Driven Jaynes–Cummings model: bounds on ⟨σz⟩

A doublet (σz = ±1, σ₊ = σ₋† = |↑⟩⟨↓|) couples to an untruncated oscillator a. In units of a's quantum,
H = a†a + 0.5σz + 1.5(aσ₊ + a†σ₋) + 0.5(σ₊ + σ₋).
Enclose ⟨σz⟩ in the lowest of the states that H connects to |0,↓⟩ (no quanta).

Bounds are rounded outwards (lower ones down, upper ones up), and pivots are rounded down. Widths come from the printed numbers.

aσ₊ annihilates |0,↓⟩, and σ₊ and a†σ₋ alternately generate |0,↓⟩, |0,↑⟩, |1,↓⟩, |1,↑⟩, |2,↓⟩, …. In this chain d(n) = ⟨n|H|n⟩ and β(n) = ⟨n−1|H|n⟩², counting sites from 0.
|j,↓⟩: d(2j) = j − 0.5, β(2j) = 2.25j.
|j,↑⟩: d(2j+1) = j + 0.5, β(2j+1) = 0.25.
Thus d = −0.5, 0.5, 0.5, 1.5, 1.5, 2.5, 2.5, 3.5, … and β = 0, 0.25, 2.25, 0.25, 4.5, 0.25, 6.75, 0.25, ….

The lowest state is a trial state for H + εσz, whose lowest level therefore obeys E(ε) ≤ E(0) + ε⟨σz⟩. So E(0) is needed from above, and E(±ε) from below. The state ψ = (64, −100, 97, −45, 36, −9, 6, −1) has Σψ² = 26944 and Σdψ² = −2048 + 5000 + 4704.5 + 3037.5 + 1944 + 202.5 + 90 + 3.5 = 12934, and the links subtract 2(6400√0.25 + 9700√2.25 + 4365√0.25 + 1620√4.5 + 324√0.25 + 54√6.75 + 6√0.25) ≥ 47348.6, so ⟨H⟩ ≤ (12934 − 47348.6)/26944 ≤ −1.2772. Its own value of σz, (−4096 + 10000 − 9409 + 2025 − 1296 + 81 − 36 + 1)/26944 ≈ −0.101, is no bound.

For ε = 0.05, d(2j) = j − 0.55 and d(2j+1) = j + 0.55. For any weight q > 0, a link can lower the energy by at most qψ(n)² + (β/q)ψ(n−1)², by a completed square. So H ≥ diag R, with R(n) = d(n) − q(n) − β(n+1)/q(n+1) and q(0) = 0. The weights q(2j) = 0.9j and q(2j+1) = 1.25 give
R(2j) = j − 0.55 − 0.9j − 0.2 = 0.1j − 0.75,
R(2j+1) = j + 0.55 − 1.25 − 2.5 = j − 3.2.
Beyond site 7, R(n) ≥ R(8) = −0.35 ≥ x = −1.2835, so there the pivots of H − x, eliminated inwards by p(n) = d(n) − x − β(n+1)/p(n+1), are at least q(n). From q(8) = 3.6, rounding down:
p(7): 4.8335 − 9/3.6 → 2.3335
p(6): 3.7335 − 0.25/2.3335 → 3.6263
p(5): 3.8335 − 6.75/3.6263 → 1.972
p(4): 2.7335 − 0.25/1.972 → 2.6067
p(3): 2.8335 − 4.5/2.6067 → 1.1071
p(2): 1.7335 − 0.25/1.1071 → 1.5076
p(1): 1.8335 − 2.25/1.5076 → 0.341
p(0): 0.7335 − 0.25/0.341 → 0.0003
All are positive, so E(0.05) ≥ −1.2835.

For ε = −0.05, d(2j) = j − 0.45 and d(2j+1) = j + 0.45. The same q gives R(2j) = 0.1j − 0.65 and R(2j+1) = j − 3.3. Beyond site 7, R(n) ≥ R(8) = −0.25 ≥ x = −1.2732, and from q(8) = 3.6:
p(7): 4.7232 − 9/3.6 → 2.2232
p(6): 3.8232 − 0.25/2.2232 → 3.7107
p(5): 3.7232 − 6.75/3.7107 → 1.9041
p(4): 2.8232 − 0.25/1.9041 → 2.6919
p(3): 2.7232 − 4.5/2.6919 → 1.0515
p(2): 1.8232 − 0.25/1.0515 → 1.5854
p(1): 1.7232 − 2.25/1.5854 → 0.3039
p(0): 0.8232 − 0.25/0.3039 → 0.0005
So E(−0.05) ≥ −1.2732.

Hence ⟨σz⟩ ≥ (−1.2835 + 1.2772)/0.05 = −0.126 and ⟨σz⟩ ≤ (−1.2772 + 1.2732)/0.05 = −0.08. With more digits in the energies:
last site kept | ε | lower | upper | width/range of σz
3 | ±0.1 | −1.87 | 2.42 | 2.1
3 | ±0.01 | −20.6 | 21.1 | 21
3 | ±0.001 | −208 | 209 | 209
7 | ±0.1 | −0.138 | −0.069 | 0.035
7 | ±0.01 | −0.116 | −0.090 | 0.013
7 | ±0.001 | −0.20 | −0.01 | 0.095
12 | ±0.1 | −0.137 | −0.070 | 0.034
12 | ±0.01 | −0.1065 | −0.0998 | 0.0034
12 | ±0.001 | −0.10349 | −0.10282 | 3.4e-4

The curvature −E″(0) ≈ 0.66 adds about 0.66|ε| to the width at small ε, while errors in the energies are divided by |ε|. From the row with last site 12 and ε = ±0.001, −0.10349 ≤ ⟨σz⟩ ≤ −0.10282.